Handy–Bessis bounds for the potential 2/r + 5r + r² (two dimensions, ℓ = 2)

A particle in two dimensions has H = ½p² + V(r), with V = 2/r + 5r + r² and ħ = m = 1. Its angular momentum is ℓ = 2. Bound the lowest level of this sector, E₀.

Bounds, including derived ones, are rounded outwards (lower ones down, upper ones up). Widths and widening factors come from the printed numbers.

The reduced radial function u obeys −0.5u″ + Uu = Eu, with U = 1.875r⁻² + 2r⁻¹ + 5r + r², and vanishes at the origin like r^(5/2). The lowest state has no node, so μₜ = ∫rᵗ Gu dr, with G = r^(5/2), are the moments of a positive measure. For a test function Gh, (H − E)Gh = GR with
  R = −0.5h″ − 2.5r⁻¹h′ + (r² + 5r + 2r⁻¹ − E)h.
At E = E₀, ∫GRu dr = 0. Taking h = rᵗ gives
  μₜ₊₂ + 5μₜ₊₁ − Eμₜ + 2μₜ₋₁ − 0.5t(t + 4)μₜ₋₂ = 0
With μ₀ = 1, in terms of E, μ₁ and μ₋₁,
  μ₂ = E − 5μ₁ − 2μ₋₁
  μ₃ = −2 − 5E + 25μ₁ + Eμ₁ + 12.5μ₋₁
  μ₄ = 16 + 25E + E² − 127μ₁ − 10Eμ₁ − 62.5μ₋₁ − 2Eμ₋₁
  μ₅ = −80 − 129E − 10E² + 655.5μ₁ + 75Eμ₁ + E²μ₁ + 316.5μ₋₁ + 22.5Eμ₋₁

Their Hankel matrix must be positive, also when weighted by r⁻¹. For instance,
  μ₂ − μ₁² = E − 5μ₁ − 2μ₋₁ − μ₁² ≥ 0
  μ₁μ₃ − μ₂² = −E² − 2μ₁ + 5Eμ₁ + 4Eμ₋₁ + Eμ₁² − 7.5μ₁μ₋₁ − 4μ₋₁² ≥ 0
Where that fails, some h has R > 0, which the integral above forbids at E₀. At E = 10.9,
  h = r² − 4r + 4.27
  h′ = 2r − 4
  h″ = 2
  R = r⁴ + r³ − 26.63r² + 66.95r − 60.543 + 18.54r⁻¹
R is positive for r > 0, with minimum 0.063 at r ≈ 0.823. As h > 0 too, the local energy E + R/h exceeds E, and E₀ > 10.9 (Barta).
At E = 12.4,
  h = r⁶ − 12r⁵ + 58r⁴ − 140.5r³ + 168.5r² − 74.5r − 9.19
  h′ = 6r⁵ − 60r⁴ + 232r³ − 421.5r² + 337r − 74.5
  h″ = 30r⁴ − 240r³ + 696r² − 843r + 337
  R = r⁸ − 7r⁷ − 14.4r⁶ + 300.3r⁵ − 1307.2r⁴ + 2896.2r³ − 3680.09r² + 2690.1r − 1046.044 + 167.87r⁻¹
R is positive for r > 0, with minimum 0.029 at r ≈ 2.17. Here h changes sign at r ≈ 2.16. Kept only where h < 0, so that hR < 0, the test function is a trial state of energy below E, so E₀ < 12.4.
The table has the best bounds found as more moments are used, each with an exactly checked h. Diagonalization guides the search for E. The interval's width is relative to the first excitation energy in this sector, E₁ − E₀ ≈ 4.33.

moments up to | matrix size | E₀ | width | seconds
r² | 2 | ≥ 6.6 | — | 0.02
r⁴ | 3 | ≥ 10.9 | — | 0.02
r⁶ | 4 | [11.78, 15.7] | 0.91 | 0.03
r⁸ | 5 | [11.88, 12.36] | 0.11 | 0.03
r¹⁰ | 6 | [12.15, 12.31] | 0.037 | 0.05
r¹² | 7 | [12.2294, 12.251] | 0.0050 | 0.06
r¹⁴ | 8 | [12.2295, 12.2362] | 0.0015 | 0.07
r¹⁶ | 9 | [12.2336, 12.23455] | 2.2×10⁻⁴ | 0.08
r²⁰ | 11 | [12.234192, 12.234228] | 8.3×10⁻⁶ | 0.1
r²⁴ | 13 | [12.23421132, 12.2342124] | 2.5×10⁻⁷ | 0.2

With moments up to r¹⁰: leaving out the matrix weighted by r⁻¹ widens the interval to [11.4, 20.3], by a factor of 56. Any positive factor may multiply both the measure and the test function, which changes the recursion. With moments up to r¹⁰, and factors scaled to the diagonalized state's size:

factor | E₀ | width
exp(−r) | [12.220, 12.263] | 0.0099
exp(−3r) | [12.2325, 12.246] | 0.0031
exp(−7r) | [12.212, 12.2381] | 0.0060
exp(−0.4r²) | [12.2334, 12.242] | 0.0020
exp(−r²) | ≤ 12.23461 | —
exp(−3r²) | ≤ 12.44 | —

With the factor exp(−0.4r²),
  R = −0.5h″ + (0.8r − 2.5r⁻¹)h′ + (0.68r² + 5r + 2.4 + 2r⁻¹ − E)h
  0.68μₜ₊₂ + 5μₜ₊₁ + [0.8(t + 3) − E]μₜ + 2μₜ₋₁ − 0.5t(t + 4)μₜ₋₂ = 0
At E = 12.17,
  h = r⁶ − 4r⁵ − 17r⁴ + 123r³ − 226r² + 80r + 104.3
  h′ = 6r⁵ − 20r⁴ − 68r³ + 369r² − 452r + 80
  h″ = 30r⁴ − 80r³ − 204r² + 738r − 452
  R = 0.68r⁸ + 2.28r⁷ − 36.53r⁶ + 23.72r⁵ + 535.01r⁴ − 1926.11r³ + 2835.344r² − 1939.6r + 496.989 + 8.6r⁻¹
R is positive for r > 0, with minimum 0.23 at r ≈ 0.947. Also h > 0, so E₀ > 12.17.
At E = 12.27,
  h = r⁶ − 16r⁵ + 102r⁴ − 318r³ + 477r² − 244r − 68
  h′ = 6r⁵ − 80r⁴ + 408r³ − 954r² + 954r − 244
  h″ = 30r⁴ − 320r³ + 1224r² − 1908r + 954
  R = 0.68r⁸ − 5.88r⁷ − 15.71r⁶ + 389.68r⁵ − 2007.98r⁴ + 5158.54r³ − 7479.03r² + 6166.08r − 2678.84 + 474r⁻¹
R is positive for r > 0, with minimum 0.058 at r ≈ 1.36. Here h changes sign at r ≈ 2.46, so E₀ < 12.27.

moments up to | E₀ with this factor | width | seconds
r² | ≥ 8.9 | — | 0.01
r⁴ | [11.92, 16.3] | 1.0 | 0.02
r⁶ | [11.92, 12.39] | 0.11 | 0.02
r⁸ | [12.190, 12.262] | 0.017 | 0.03
r¹⁰ | [12.2334, 12.242] | 0.0020 | 0.04
r¹² | [12.2334, 12.23462] | 2.8×10⁻⁴ | 0.05
r¹⁴ | [12.234171, 12.234234] | 1.5×10⁻⁵ | 0.06
r¹⁶ | [12.2342103, 12.234221] | 2.5×10⁻⁶ | 0.05
r²⁰ | [12.23421154, 12.23421160] | 1.4×10⁻⁸ | 0.1

E₀ is concave in the coefficient of r in V, with slope ⟨r⟩. The same method gives E₀ ≥ 11.8926434 at 4.7 and E₀ ≥ 12.571344 at 5.3. The chords to E₀ ≤ 12.23421160 at 5 put ⟨r⟩ in [1.123, 1.139], and diagonalization gives 1.131.

Perturbation theory about the Coulomb potential −7.5/r, whose lowest state is r^(5/2) exp(−3r), multiplies that state by 1 + h₁ + h₂ + …, with
  h₁ = (684r − 185r² − 20r³)/180
  h₂ = (3663599r² − 2156500r³ + 99135r⁴ + 68760r⁵ + 3600r⁶)/583200
Its partial sums, of the terms as rounded, compare with the best bounds on E₀ as follows.

order | energy term | sum | (sum − nearer bound)/(E₁ − E₀)
0 and 1 | 196/15 ≈ 13.067 | 13.067 | 0.19
2 | ≈ −1.591 | 11.476 | −0.18
3 | ≈ 1.446 | 12.922 | 0.16
4 | ≈ −1.500 | 11.422 | −0.19
5 | ≈ 3.498 | 14.920 | 0.62
6 | ≈ −19.893 | −4.973 | −4.0

Let E* be the lowest level for ℓ = 3. With test functions r^(7/2) exp(−0.4r²) h,
  R = −0.5h″ + (0.8r − 3.5r⁻¹)h′ + (0.68r² + 5r + 3.2 + 2r⁻¹ − E)h
  0.68μₜ₊₂ + 5μₜ₊₁ + [0.8(t + 4) − E]μₜ + 2μₜ₋₁ − 0.5t(t + 6)μₜ₋₂ = 0
  μ₂ = (−80 + 25E − 125μ₁ − 50μ₋₁)/17
  μ₃ = (18300 − 6250E + 27850μ₁ + 850Eμ₁ + 15475μ₋₁)/578
  μ₄ = (−1845500 + 611250E + 21250E² − 3000150μ₁ − 212500Eμ₁ − 1730375μ₋₁ − 42500Eμ₋₁)/9826
At E = 14.33,
  h = r⁶ + 20r⁵ − 250r⁴ + 950r³ − 1380r² + 190r + 892
  h′ = 6r⁵ + 100r⁴ − 1000r³ + 2850r² − 2760r + 190
  h″ = 30r⁴ + 400r³ − 3000r² + 5700r − 2760
  R = 0.68r⁸ + 18.6r⁷ − 76.33r⁶ − 744.6r⁵ + 5798.1r⁴ − 16114.3r³ + 21607.96r² − 13087.7r + 1492.04 + 1119r⁻¹
R is positive for r > 0, with minimum 0.77 at r ≈ 1.75. Also h > 0, so E* > 14.33.
At E = 14.41,
  h = r⁶ − 14r⁵ + 79.4r⁴ − 227r³ + 321.4r² − 160.77r − 39.6
  h′ = 6r⁵ − 70r⁴ + 317.6r³ − 681r² + 642.8r − 160.77
  h″ = 30r⁴ − 280r³ + 952.8r² − 1362r + 642.8
  R = 0.68r⁸ − 4.52r⁷ − 22.418r⁶ + 345.58r⁵ − 1616.442r⁴ + 4041.3464r³ − 5961.432r² + 5182.9157r − 2448.824 + 483.495r⁻¹
R is positive for r > 0, with minimum 0.030 at r ≈ 1.61. Here h changes sign at r ≈ 2.95, so E* < 14.41.
Moments up to r²⁰ put E* in [14.39450701, 14.39450709], and E* − E₀ in [2.16029541, 2.16029555].